Rydberg blockade on a 4×4 array, at detuning Δ = 2

16 atoms sit on a square grid of spacing 1:
  1  2  3  4
  5  6  7  8
  9 10 11 12
 13 14 15 16
A radius of 2.1 blockades 58 pairs. No such pair may be doubly excited. In units of half the Rabi frequency, H = −Σ σˣᵢ − Δk on the allowed configurations, where k counts excited atoms and Δ = 2. Bound the lowest energy E₀.

Bounds, including those on Hψ/ψ, ⟨k⟩ and the cliques' levels, are rounded outwards (lower ones down, upper ones up). Widths come from the printed bounds.

Keeping the blockade only inside the cliques {1,2,5,6}, {3,4,7,8}, {9,10,13,14}, {11,12,15,16} enlarges the space, which can only lower the energy. Each clique is then a superatom whose drive grows as √size, with lowest level −(2 + √(4 + 4×4))/2 > −3.237, so E₀ ≥ −4×3.237 = −12.948.

Off-diagonal elements are ≤ 0, so E₀ ≥ min Hψ/ψ for any ψ > 0 (Barta). The N(k) configurations with k excitations leave at most F(k) atoms free to be excited. Take ψ = 0.81ᵏ. Then Hψ/ψ (last column) is lowest for an excited set that leaves the most free:
k | N | such a set | its free atoms | F | −k/0.81 − 2k − 0.81F ≥
0 | 1 | {} | {1…16} | 16 | −12.96
1 | 16 | {1} | {4,7,8,10…16} | 10 | −11.34
2 | 62 | {1,4} | {10,11,13,14,15,16} | 6 | −11.33
3 | 60 | {1,4,13} | {11,16} | 2 | −11.33
4 | 7 | {1,4,10,16} | {} | 0 | −12.94
So this ψ gives E₀ ≥ −12.96. From above, ψ = 1ᵏ weights the rows by N×1ᵏ ≈ 1, 16, 62, 60, 7. The unrounded weights give ⟨k⟩ ≥ 2.383, so E₀ ≤ −(2 + 2/1)⟨k⟩ ≤ −9.53.

Now let ψ be any function of k. Barta gives E₀ ≥ −11.65 if every ratio r(k) = ψ(k+1)/ψ(k) has F(k)r(k) ≤ 11.65 − 2k − k/r(k−1). Rounding each down:
  r(0) = 11.65/16 → 0.728
  r(1) = (11.65 − 2 − 1/0.728)/10 → 0.827
  r(2) = (11.65 − 4 − 2/0.827)/6 → 0.871
  r(3) = (11.65 − 6 − 3/0.871)/2 → 1.102
and finally 11.65 − 8 − 4/1.102 ≈ 0.020 ≥ 0. This is a tridiagonal eigenproblem with squared off-diagonals (k+1)F(k) = 16, 20, 18, 8. Rayleigh's upper bound replaces F(k) by its mean (k+1)N(k+1)/N(k), giving 16, 2²×62/16 ≈ 15.5, 3²×60/62 ≈ 8.71, 4²×7/60 ≈ 1.87.

Or each excited atom brings its own factor:
atoms | neighbours | factor | true occupation ≈
1, 4, 13, 16 | 1: {2,3,5,6,9} | 0.98 | 0.65
2, 3, 5, 8, 9, 12, 14, 15 | 2: {1,3…7,10} | 0.83 | 0.01
6, 7, 10, 11 | 6: {1,2,3,5,7…11,14} | 0.57 | 0.10
Of the 146 configurations, none is worse than the first of these three:
  none excited, all free: −4×0.98 − 8×0.83 − 4×0.57 ≥ −12.840
  {3,5,12,14} excited, none free: −8 − 4/0.83 ≥ −12.820
  {1,4,11,13} excited, none free: −8 − 3/0.98 − 1/0.57 ≥ −12.816
So E₀ ≥ −12.840, against −12.96 with one factor.

Barta's and Rayleigh's bounds, each optimized separately, with parameters counted after symmetry and widths relative to the 2.4586 that driving provably gains below −8:
  ψ(k), from the two tridiagonal eigenvalues (4 parameters): [−11.6424, −9.7596], 77%
  a factor per excited atom (3 parameters): [−12.8237, −10.4134], 98.0%
  × a function of k (6 parameters): [−11.1190, −10.4239], 28%
  × a factor per free atom (9 parameters): [−10.6547, −10.4523], 8.2%
  × pair factors at distance 2 in the blockade graph (17 parameters): [−10.5206, −10.4567], 2.6%
  eigenvector (all 146 configurations): [−10.4587, −10.4586]

Eigenvectors also give E₀ ≥ −9.7164 at Δ = 1.75 and −11.2457 at 2.25. By concavity in Δ, the ground state's ⟨k⟩ lies between 4(10.4586 − 9.7164) = 2.9688 and 4(11.2457 − 10.4586) = 3.1484.